H in a harmonic wire: finding a lower bound with a short, complete proof

An electron moves at distance r from a charge 1 fixed at the origin, and at distance ρ from the z axis. A harmonic trap centred on the origin has frequency 0 along z and 15 across. E is the ground-state energy. In atomic units
  H = −∇²/2 + V, with V = 225ρ²/2 − 1/r.
A large variational calculation gives a computed E, which guides the searches but is not used in the proofs. The task is to prove a lower bound without a basis set, and to find an upper bound.

The configurations are 0 ≤ ρ ≤ r. The lowest state is unique and has no nodes, so it is a function of r and ρ. With Δ = ∇²,
  |∇r|² = 1, |∇ρ|² = 1, ∇r·∇ρ = ρ/r, Δr = 2/r, Δρ = 1/ρ.

The local energy of φ = exp(−S) is
  W = Hφ/φ = V + ΔS/2 − |∇S|²/2.
For any state ψ of this form, integration by parts gives ⟨ψ|H − W|ψ⟩ = ∫|∇ψ − ψ∇φ/φ|²/2 ≥ 0, so E ≥ inf W (Barta's inequality). Here S must be finite inside the region. It may have cusps, but no kink across a surface, which would add a delta function to W. To be checked by hand, the proof must be short, so allow at most 15 terms in the numerator of W minus a constant, as one fraction in r and ρ. Limits are for ε → 0⁺. Proved bounds are rounded outwards, the window comes from the printed bounds, and its percentage is rounded up.

A beam search adds simple terms to S one at a time, within that limit, with constants sized from the variational calculation. At each step it keeps up to three forms of S, judged by their gap to the computed E and the length of the numerator, and in all it tries about 110. The steps below retrace the winning form, and show in hindsight that all but the last fall short of the final bound. Each new term is compared with others that are picked afterwards, from those that do clearly worse, or from the best few of those that are too long for the search.

Start with S = αr, for which
  W = (α − 1)/r − α²/2 + 225ρ²/2.
A search over simple configurations finds one that bounds inf W from above.
  At r = 1/ε, ρ = 0 (far away, along the axis), W tends to W₁ = −α²/2.
So inf W ≤ W₁ = −α²/2. Whatever the coefficients, that is at most 0.

Some candidates for a term βf, with all the coefficients optimized (computed):
  f | terms in the numerator | best β | inf W
  ρ⁴/(0.2 + r)⁴ | 34 | no gain (meaning under about 1% of what is left to gain)
  ρ² | 4 | 5.9 | 11.0
  ρ⁴/(r³(0.2 + r)) | 24 | no gain
  rρ²/(0.2 + r) | 14 | 7.3 | 10.3
  ln(0.1 + ρ²) | 7 | 0.63 | 7.9
  ln(0.5 + ρ) | 9 | 1.2 | 4.5
The winning form has f = ρ², for which Δf = 4, so that S = αr + βρ² and
  W = (α − 1)/r + 2β − α²/2 − 2αβρ²/r + (225 − 4β²)ρ²/2.
A search over simple configurations finds a few that bound inf W from above.
  At r = 0.2, ρ = 0.2 (perpendicular to the axis), W is W₁ = −α²/2 − 2αβ/5 − 2β²/25 + 5α + 2β − 1/2.
  At r = 1/ε, ρ = 0 (far away, along the axis), W tends to W₂ = 2β − α²/2.
  At r = 0.4, ρ = 0.4 (perpendicular to the axis), W is W₃ = −α²/2 − 4αβ/5 − 8β²/25 + 5α/2 + 2β + 31/2.
So inf W ≤ 7W₁/10 + W₂/10 + W₃/5 = −α²/2 − 11αβ/25 − 3β²/25 + 4α + 2β + 11/4 = 1319/116 − (25α + 11β − 100)²/1250 − (29β − 150)²/36250. Whatever the coefficients, that is at most 11.4.

Some candidates for a term γf, with all the coefficients optimized (computed):
  f | terms in the numerator | best γ | inf W
  ln(0.5 + r) | 8 | −0.27 | 11.23
  ln(0.5 + r²) | 12 | 0.30 | 11.38
  ρ²/(0.5 + r) | 15 | −1.3 | 11.92
  ρ²/(0.5 + ρ) | 14 | −0.72 | 11.36
  ρ²/(1 + r)² | 20 | −2.2 | 11.93
The winning form has f = ρ²/(0.5 + r), for which Δf = 4/(0.5 + r) − 6ρ²/(r(0.5 + r)²) + 2ρ²/(0.5 + r)³, so that S = αr + βρ² + γρ²/(0.5 + r) and
  W = (α − 1)/r + 2β + 225ρ²/2 + 2γ/(0.5 + r) − 3γρ²/(r(0.5 + r)²) + γρ²/(0.5 + r)³ − (α − γρ²/(0.5 + r)²)²/2 − (2βρ + 2γρ/(0.5 + r))²/2 − ρ(2βρ + 2γρ/(0.5 + r))(α − γρ²/(0.5 + r)²)/r.
A search over simple configurations finds a few that bound inf W from above.
  At r = 1/ε, ρ = 1/ε (far away, perpendicular to the axis), ε²W tends to C₁ = 225/2 − 2β², which must not be negative.
  At r = 0.4, ρ = 0.4 (perpendicular to the axis), W is W₁ = −α²/2 − 4αβ/5 − 56αγ/81 − 8β²/25 − 224βγ/405 − 1568γ²/6561 + 5α/2 + 2β + 700γ/729 + 31/2.
  At r = 0.2, ρ = 0.2 (perpendicular to the axis), W is W₂ = −α²/2 − 2αβ/5 − 24αγ/49 − 2β²/25 − 48βγ/245 − 288γ²/2401 + 5α + 2β + 600γ/343 − 1/2.
  At r = 0.4, ρ = 0 (along the axis), W is W₃ = −α²/2 + 5α/2 + 2β + 20γ/9 − 5/2.
So inf W ≤ W₁/4 + 3W₂/8 + 3W₃/8 + C₁/135 = −α²/2 − 7αβ/20 − 1415αγ/3969 − 337β²/2700 − 4202βγ/19845 − 1649780γ²/15752961 + 55α/16 + 2β + 864845γ/500094 + 43/12, which is concave. Whatever the coefficients, that is at most 12.03.

Some candidates for a term δf, with all the coefficients optimized (computed):
  f | terms in the numerator | best δ | inf W
  ln(0.5 + r) | 15 | −0.50 | 12.20
  ln(0.5 + r²) | 27 | 0.27 | 12.14
The winning form has f = ln(0.5 + r), for which Δf = 2/(r(0.5 + r)) − 1/(0.5 + r)², so that S = αr + βρ² + γρ²/(0.5 + r) + δ ln(0.5 + r).
The optimum has α ≈ 2.00, β ≈ 7.18, γ ≈ −1.14 and δ ≈ −0.498. To leave room to round the coefficients, aim for E ≥ 12.17. No short proof of that is found, nor of E ≥ 12.1, so settle for E ≥ 12.06.

Round the coefficients to fractions one at a time, optimizing the rest again. Repeat with larger denominators, and keep the shortest proof found. With S = 2r + 36ρ²/5 − 6ρ²/(5(0.5 + r)) − ln(0.5 + r)/2,
  ∂S/∂r = 2 − 1/(2(0.5 + r)) + 6ρ²/(5(0.5 + r)²) = (5 + 30r + 40r² + 24ρ²)/(5(1 + 2r)²)
  ∂S/∂ρ = 72ρ/5 − 12ρ/(5(0.5 + r)) = 48ρ(1 + 3r)/(5(1 + 2r))
  ΔS = 4/r + 144/5 − 1/(r(0.5 + r)) − 24/(5(0.5 + r)) + 1/(2(0.5 + r)²) + 36ρ²/(5r(0.5 + r)²) − 12ρ²/(5(0.5 + r)³)
Multiply W − 12.06 by D = 50r(1 + 2r)⁴, which is positive, one part at a time:
  D(V − 12.06) = −50 − 1003r − 6024r² − 16072r³ + 5625rρ² − 20096r⁴ + 45000r²ρ² − 9648r⁵ + 135000r³ρ² + 180000r⁴ρ² + 90000r⁵ρ²
  DΔS/2 = 50 + 1030r + 6320r² + 720ρ² + 17400r³ + 2400rρ² + 22720r⁴ + 1920r²ρ² + 11520r⁵
  D|∇S|²/2 = r(5 + 30r + 40r² + 24ρ²)² + 96ρ²(1 + 2r)(1 + 3r)(5 + 30r + 40r² + 24ρ²) + 2304rρ²(1 + 2r)²(1 + 3r)²
    = 25r + 300r² + 480ρ² + 1300r³ + 7824rρ² + 2400r⁴ + 45600r²ρ² + 2304ρ⁴ + 1600r⁵ + 123648r³ρ² + 12096rρ⁴ + 161280r⁴ρ² + 13824r²ρ⁴ + 82944r⁵ρ²
  N = D(W − 12.06) = 2r − 4r² + 240ρ² + 28r³ + 201rρ² + 224r⁴ + 1320r²ρ² − 2304ρ⁴ + 272r⁵ + 11352r³ρ² − 12096rρ⁴ + 18720r⁴ρ² − 13824r²ρ⁴ + 7056r⁵ρ²
Take out squares, and factors that can't be negative in any configuration:
  N = 10ρ²(1 − 9r²)²(5 + 6r) + r(1 − 3r)² + 12(7r² + 192ρ² + 1008rρ² + 1152r²ρ²)(r² − ρ²) + r + 2r² + 190ρ² + 19r³ + 141rρ² + 140r⁴ + 272r⁵ + 336r³ρ² + 846r⁴ρ² + 2196r⁵ρ²
In the final forms, every term is a product of squares and of factors that are nonnegative in the allowed ranges, so W ≥ 12.06 everywhere, and E ≥ 12.06.

For an upper bound, try ψ = P exp(−S), with S = αr and P a polynomial. With the parameters optimized (computed), a constant polynomial gives 16.475. Add up to three more terms, one at a time, for as long as each closes at least 5% of the gap to the computed E and leaves the working short.
For the first of them, eight candidates are tried. The best, and a few of those that do clearly worse, would give:
  r³: 15.442
  r²: 14.405
  rρ²: 15.537
Keep r².
The other seven are tried for the next term, and are listed in the same way:
  r⁴: 14.378
  r: 14.346
  r³: 14.344
  rρ²: 13.165
Keep rρ².
The other six are tried for the next term, and are listed in the same way:
  ρ⁴: 12.819
  r⁴: 13.051
  r² − ρ²: 13.140
Keep ρ⁴.

Take S = 13r/2 and P = 1 + 28r² − 65rρ² + 35ρ⁴. By the variational principle E ≤ ⟨WP² + |∇P|²/2⟩/⟨P²⟩, where ⟨X⟩ is the mean of X with weight exp(−2S). Here
  W = V + ΔS/2 − |∇S|²/2 = 11/(2r) − 169/8 + 225ρ²/2
  P² = 1 + 56r² − 130rρ² + 784r⁴ + 70ρ⁴ − 3640r³ρ² + 6185r²ρ⁴ − 4550rρ⁶ + 1225ρ⁸
  |∇P|²/2 = 1568r² − 10920rρ² + 8450r²ρ² + 36805ρ⁴/2 − 18200rρ⁴ − 9100ρ⁶/r + 9800ρ⁶
Averaged over directions, ρ² → 2r²/3, ρ⁴ → 8r⁴/15, ρ⁶ → 16r⁶/35, ρ⁸ → 128r⁸/315 and ρ¹⁰ → 256r¹⁰/693. The radial integral has the weight r², with r from 0 to ∞. Every integrand is then a polynomial times an exponential, and ∫rⁿ exp(−kr) = n!/kⁿ⁺¹.
With the exact means, ⟨P²⟩ ≈ 5.36227 and ⟨WP² + |∇P|²/2⟩ ≈ 68.8638, which proves E ≤ 12.843.

Together, 12.06 ≤ E ≤ 12.843, a window of 0.783. The continuum starts at 15, so the state is bound, and the window is at most 37% of its binding energy.